How much do the electrons of At⁶⁺ repel?

The astatine ion At⁶⁺ has 79 electrons and a fixed nucleus, with H = Σᵢ(−½∇ᵢ² − 85/rᵢ) + W (continuum, nonrelativistic, atomic units), where W sums 1/rᵢⱼ over 3081 pairs. Bound ⟨W⟩ and ⟨Σ1/rᵢ⟩ in an exact ground state, of energy E.

Bounds are rounded outwards (lower ones down, upper ones up). The gap and percentages come from the printed numbers.

The Hartree–Fock determinant [Xe] 4f¹⁴ 5d¹⁰ 6s ²S gives E ≤ −21259. So for any number t, a lower bound L on H + tW gives, in the ground state, t⟨W⟩ ≥ L − E ≥ L + 21259. Smearing the 79 electrons to Gaussians of width s lowers their repulsion, and their difference from a screening charge (charges q shaped like exp(−r²/a²)) has a positive Coulomb energy. Dropping that square gives Onsager's inequality W ≥ Σᵢu(rᵢ) − D, with u(r) = maxₛ[Σq erf(r/√(a² + s²))/r − 1/(√(2π)s)] and D = ΣΣqq′/√(π(a² + a′²)). That leaves independent electrons, whose lowest levels we add up. At t = 0, (q, a) = (3.7, 0.025), (14.5, 0.09), (34.3, 0.28), (26, 0.78) gives D ≤ 8133.22 (the unrounded sum of self-energies near 218, 932, 1676, 346 and cross terms near 648, 509, 139, 1908, 542, 1214). At a few radii, with one term for each Gaussian and the smeared electron's self-energy last, adding the terms as rounded:

r | best s | u(r) | screened charge 85 − ru
0.01 | 0.013 | 142 + 179 + 138 + 38 − 31 = 466 | 80.3
0.03 | 0.017 | 104 + 172 + 137 + 38 − 23 = 428 | 72.2
0.1 | 0.037 | 36.9 + 123.8 + 131.5 + 37.4 − 10.8 = 318.8 | 53.1
0.3 | 0.086 | 12.3 + 48.3 + 97.5 + 35.6 − 4.6 = 189.1 | 28.3
1 | 0.31 | 3.70 + 14.50 + 34.28 + 23.61 − 1.29 = 74.80 | 10.2
3 | 1.2 | 1.23 + 4.83 + 11.43 + 8.64 − 0.33 = 25.80 | 7.6

Lower bounds on the filled levels of −½∇² − 85/r + u are 1s² −3160.97, 2s² −544.69, 2p⁶ −527.13, 3s² −136.21, 3p⁶ −127.42, 3d¹⁰ −110.57, 4s² −34.61, 4p⁶ −30.59, 4d¹⁰ −23.03, 4f¹⁴ −12.64, 5s² −9.00, 5p⁶ −7.52, 5d¹⁰ −4.98, 6s −3.31, so E ≥ −13492.99 − 8133.22 ≥ −21627. That gap, 368 or 1.7% of the upper bound's size, gets divided by t, so t can't be small, while a large t distorts the atom.

The ground state's kinetic energy is |E| (virial theorem), so rescaling it gives the sharper 2|E| − t⟨W⟩ ≤ 2√(|E||L|). As |E| − √(|E||L|) grows with |E| here, 21259 may stand for |E|. The table shows both versions.

t | L | ⟨W⟩, plain | ⟨W⟩, rescaled
−1 | −31646 | ≤ 10387 | ≤ 9358
−0.95 | −31042 | ≤ 10298 | ≤ 9327
−0.7 | −28176 | ≤ 9882 | ≤ 9187
−0.5 | −26075 | ≤ 9632 | ≤ 9141
−0.3 | −24153 | ≤ 9647 | ≤ 9339
−0.2 | −23261 | ≤ 10010 | ≤ 9785
−0.1 | −22418 | ≤ 11590 | ≤ 11437
0.07 | −21106 | ≥ 2185 | ≥ 2189
0.15 | −20552 | ≥ 4713 | ≥ 4753
0.2 | −20232 | ≥ 5135 | ≥ 5198
0.3 | −19646 | ≥ 5376 | ≥ 5482
0.5 | −18685 | ≥ 5148 | ≥ 5314
0.7 | −17906 | ≥ 4790 | ≥ 4995

At t = −0.5, with u and D multiplied by 0.5, (q, a) = (2.6, 0.02), (11.1, 0.069), (33.2, 0.19), (32.3, 0.45) gives 0.5D ≤ 5341.48 (the unrounded sum of self-energies near 67.4, 356, 1157, 462 and cross terms near 227, 255, 105, 1029, 444, 1239) and, per electron, the lower bounds 1s² −3350.82, 2s² −692.42, 2p⁶ −682.61, 3s² −243.77, 3p⁶ −238.24, 3d¹⁰ −227.63, 4s² −111.85, 4p⁶ −108.83, 4d¹⁰ −103.07, 4f¹⁴ −95.01, 5s² −62.38, 5p⁶ −60.77, 5d¹⁰ −57.75, 5f −53.69, so H + tW ≥ −20733.51 − 5341.48 ≥ −26075. Hence ⟨W⟩ ≤ 2(21259 − √(21259 × 26075))/(−0.5) ≤ 9141.

At t = 0.3, with u and D multiplied by 1.3, (q, a) = (4.3, 0.028), (15.5, 0.1), (29.2, 0.33), (17.4, 0.99) gives 1.3D ≤ 7732.70 (the unrounded sum of self-energies near 342, 1246, 1340, 159 and cross terms near 941, 556, 111, 1925, 398, 714) and, per electron, the lower bounds 1s² −3092.11, 2s² −498.00, 2p⁶ −476.19, 3s² −110.57, 3p⁶ −100.45, 3d¹⁰ −81.12, 4s² −20.67, 4p⁶ −16.59, 4d¹⁰ −9.15, 5s² −1.73, 5p⁶ −0.64, 25 at the edge of the continuum −0.01, so H + tW ≥ −11912.33 − 7732.70 ≥ −19646. Hence ⟨W⟩ ≥ 2(21259 − √(21259 × 19646))/0.3 ≥ 5482.

So 5482 ≤ ⟨W⟩ ≤ 9141, around the determinant's 7834. The width is 47% of that value and 9.9 times the energy gap, and rescaling removed 14% of the plain interval. The virial theorem also gives 85⟨Σ1/rᵢ⟩ = ⟨W⟩ + 2|E|, so ⟨Σ1/rᵢ⟩ is between (5482 + 42518)/85 ≥ 564 and (9141 + 43254)/85 ≤ 617. The determinant has 2 × 84.5 + 2 × 20.0 + 6 × 20.0 + 2 × 7.8 + 6 × 7.8 + 10 × 7.7 + 2 × 3.5 + 6 × 3.4 + 10 × 3.2 + 14 × 2.9 + 2 × 1.5 + 6 × 1.4 + 10 × 1.2 + 1 × 0.7 ≈ 593, subshell by subshell. The ratio of repulsion to nuclear attraction, ⟨W⟩/(⟨W⟩ + 2|E|), lies between 0.112 and 0.177.